Order of two Bloch levels at Γ in an orthorhombic lattice with space group Pnn2

A particle in the infinite continuum has H = −∇² + V, with

V = 0.8 C₁ − 0.8 C₂ + 0.6 C₃ + C₄
C₁ = cos x cos y
C₂ = cos y cos z
C₃ = cos y sin z
C₄ = sin x sin y cos z

The coordinates are the phases bᵢ·r of the cell's reciprocal basis, so ∇² = ∂x² + 0.75∂y² + 1.25∂z², with energies in units of ħ²b₁²/2m. Reciprocal vectors G = (h, j, l) have integer entries, and |G|² = h² + 0.75j² + 1.25l².

At Bloch vector k = (0, 0, 0), sector A is even under (x, y, z) → (−x, −y, z), and odd under (−x + π, y + π, z + π). Sector B is even under (x + π, −y + π, z + π), and odd under (−x + π, y + π, z + π). Bound their lowest levels, E_A and E_B, and Δ = E_B − E_A.

Bounds are rounded outwards (lower ones down, upper ones up), and each term in a sum's upper bound is rounded up. Percentages, and bounds on Δ for this V, come from the printed numbers.

Term by term V ≥ −(0.8×1 + 0.8×1 + 0.6×1 + 1×1) = −3.2, and subdividing the cell proves V ≥ v = −1.81.

Sector A has symmetrized waves of kinetic energy 0.75, 1, 1.25, …, of which eight are needed.

function | kinetic energy t | mean square
f₁ = cos y | 0.75 | 1/2
f₂ = cos x | 1 | 1/2
f₃ = cos z | 1.25 | 1/2
f₄ = sin z | 1.25 | 1/2
f₅ = cos x cos 2y | 4 | 1/4
f₆ = cos 2y cos z | 4.25 | 1/4
f₇ = cos 2y sin z | 4.25 | 1/4
f₈ = sin x sin 2y cos z | 5.25 | 1/8

C₁f₁ = (1/2) f₂ + (1/2) f₅
C₂f₁ = (1/2) f₃ + (1/2) f₆
C₃f₁ = (1/2) f₄ + (1/2) f₇
C₄f₁ = (1/2) f₈
Vf₁ = 0.4 f₂ − 0.4 f₃ + 0.3 f₄ + 0.4 f₅ − 0.4 f₆ + 0.3 f₇ + 0.5 f₈

So f₁ has energy θ = 0.75, and squared couplings (after normalization) w₂ = 0.4² = 0.16, w₃ = 0.4² = 0.16, w₄ = 0.3² = 0.09, w₅ = 0.4²/2 = 0.08, w₆ = 0.4²/2 = 0.08, w₇ = 0.3²/2 = 0.045 and w₈ = 0.5²/4 = 0.0625. W = V − v is nonnegative with mean 1.81 in f₁, so Cauchy–Schwarz gives W ≥ |Wf₁⟩⟨Wf₁|/⟨f₁, Wf₁⟩ (Aronszajn). This rank-one term lifts the lowest level of −∇² + v from −1.06 to at least E, for any E between that and the next level, −0.81, at which Σ w/(t + v − E) ≤ 1.81²/(E + 1.06) − 1.81. At E = −0.83 the left side is 0.16/0.02 + 0.25/0.27 + 0.08/3.02 + 0.125/3.27 + 0.0625/4.27 ≤ 8.000 + 0.926 + 0.027 + 0.039 + 0.015 = 9.007 and the right is at least 12.433, so E_A ≥ −0.83. V averages 0 in f₂, so f₁ + u f₂ has energy (0.75 + 0.8 u + u²)/(1 + u²), and u = −0.74 gives E_A ≤ 0.46.

Sector B starts at t = 0.75, 1.75, 2.25, …, of which six are needed.

function | t | mean square
g₁ = sin y | 0.75 | 1/2
g₂ = sin x cos z | 2.25 | 1/4
g₃ = cos x sin 2y | 4 | 1/4
g₄ = sin 2y sin z | 4.25 | 1/4
g₅ = sin 2y cos z | 4.25 | 1/4
g₆ = sin x cos 2y cos z | 5.25 | 1/8

C₁g₁ = (1/2) g₃
C₂g₁ = (1/2) g₅
C₃g₁ = (1/2) g₄
C₄g₁ = (1/2) g₂ − (1/2) g₆
Vg₁ = 0.5 g₂ + 0.4 g₃ + 0.3 g₄ − 0.4 g₅ − 0.5 g₆

Here θ = 0.75, and w₂ = 0.5²/2 = 0.125, w₃ = 0.4²/2 = 0.08, w₄ = 0.3²/2 = 0.045, w₅ = 0.4²/2 = 0.08 and w₆ = 0.5²/4 = 0.0625. Now W has mean 1.81, and E = −0.07 lies between −1.06 and −0.06. The sum is 0.125/0.51 + 0.08/2.26 + 0.125/2.51 + 0.0625/3.51 ≤ 0.246 + 0.036 + 0.050 + 0.018 = 0.350, against 1.81²/0.99 − 1.81 ≥ 1.499, so E_B ≥ −0.07. V averages 0 in g₂, so g₁ + u g₂ has energy (0.75 + 0.5 u + 1.125 u²)/(1 + 0.5 u²), and u = −0.32 gives E_B ≤ 0.68.

So far −0.53 ≤ Δ ≤ 1.51, which leaves the order open. Now let P project on a sector's n functions of least kinetic energy, listed above or not. Ritz's upper bound ignores the rest. Schur's lower bound keeps the couplings to them, but lowers V to −1.81 among them. Aronszajn's lowers W = V + 1.81 ≥ 0 to WP(PWP)⁻¹PW, and also bounds the second level, which Temple's inequality needs.

sector | n | Ritz (upper) | Schur | Aronszajn | Temple | (upper − best lower)/splitting | time
A | 1 | 0.75 | −0.97 | −0.83 | no bound | 355% | 4 ms
A | 4 | 0.28 | −0.20 | −0.12 | no bound | 90% | 5 ms
A | 10 | 0.167 | 0.131 | 0.133 | 0.006 | 7.6% | 5 ms
A | 24 | 0.1439 | 0.1418 | 0.1419 | 0.1278 | 0.45% | 6 ms
A | 53 | 0.142280 | 0.142249 | 0.142249 | 0.141808 | 0.0070% | 12 ms
A | 118 | 0.14225288 | 0.14225280 | 0.14225280 | 0.14225081 | 1.8×10⁻⁵% | 34 ms
B | 1 | 0.75 | −0.07 | −0.07 | no bound | 184% | 4 ms
B | 4 | 0.67 | 0.52 | 0.53 | 0.14 | 31% | 4 ms
B | 10 | 0.604 | 0.578 | 0.579 | 0.495 | 5.6% | 5 ms
B | 22 | 0.5887 | 0.5874 | 0.5874 | 0.5769 | 0.29% | 8 ms
B | 49 | 0.587688 | 0.587668 | 0.587668 | 0.587381 | 0.0045% | 12 ms
B | 110 | 0.58767088 | 0.58767072 | 0.58767072 | 0.58766656 | 3.6×10⁻⁵% | 30 ms

Hence 0.44541784 ≤ Δ ≤ 0.44541808, and A is lower. Among all the levels at this k (uncertified), E_A is band 2 and E_B is band 3.

First-order perturbation theory gives Δ = 0, missing the splitting. Second order gives 0.75 − 0.16/0.25 − 0.25/0.5 − 0.08/3.25 − 0.125/3.5 − 0.0625/4.5 ≈ −0.4642 for A, which is provably too low, by about 136% of |Δ|. For B it gives 0.75 − 0.125/1.5 − 0.08/3.25 − 0.125/3.5 − 0.0625/4.5 ≈ 0.5924, which is provably too high, by about 1.1% of |Δ|.

With λV in place of V, the two unrounded second-order sums predict Δ ≈ 1.0567 λ².

λ | predicted | certified Δ
−1 | 1.06 | [0.445, 0.446]
0.25 | 0.0660 | [0.0563, 0.0564]
0.5 | 0.264 | [0.173, 0.174]
1 | 1.06 | [0.445, 0.446]
2 | 4.23 | [0.910, 0.911]
4 | 16.9 | [1.44, 1.45]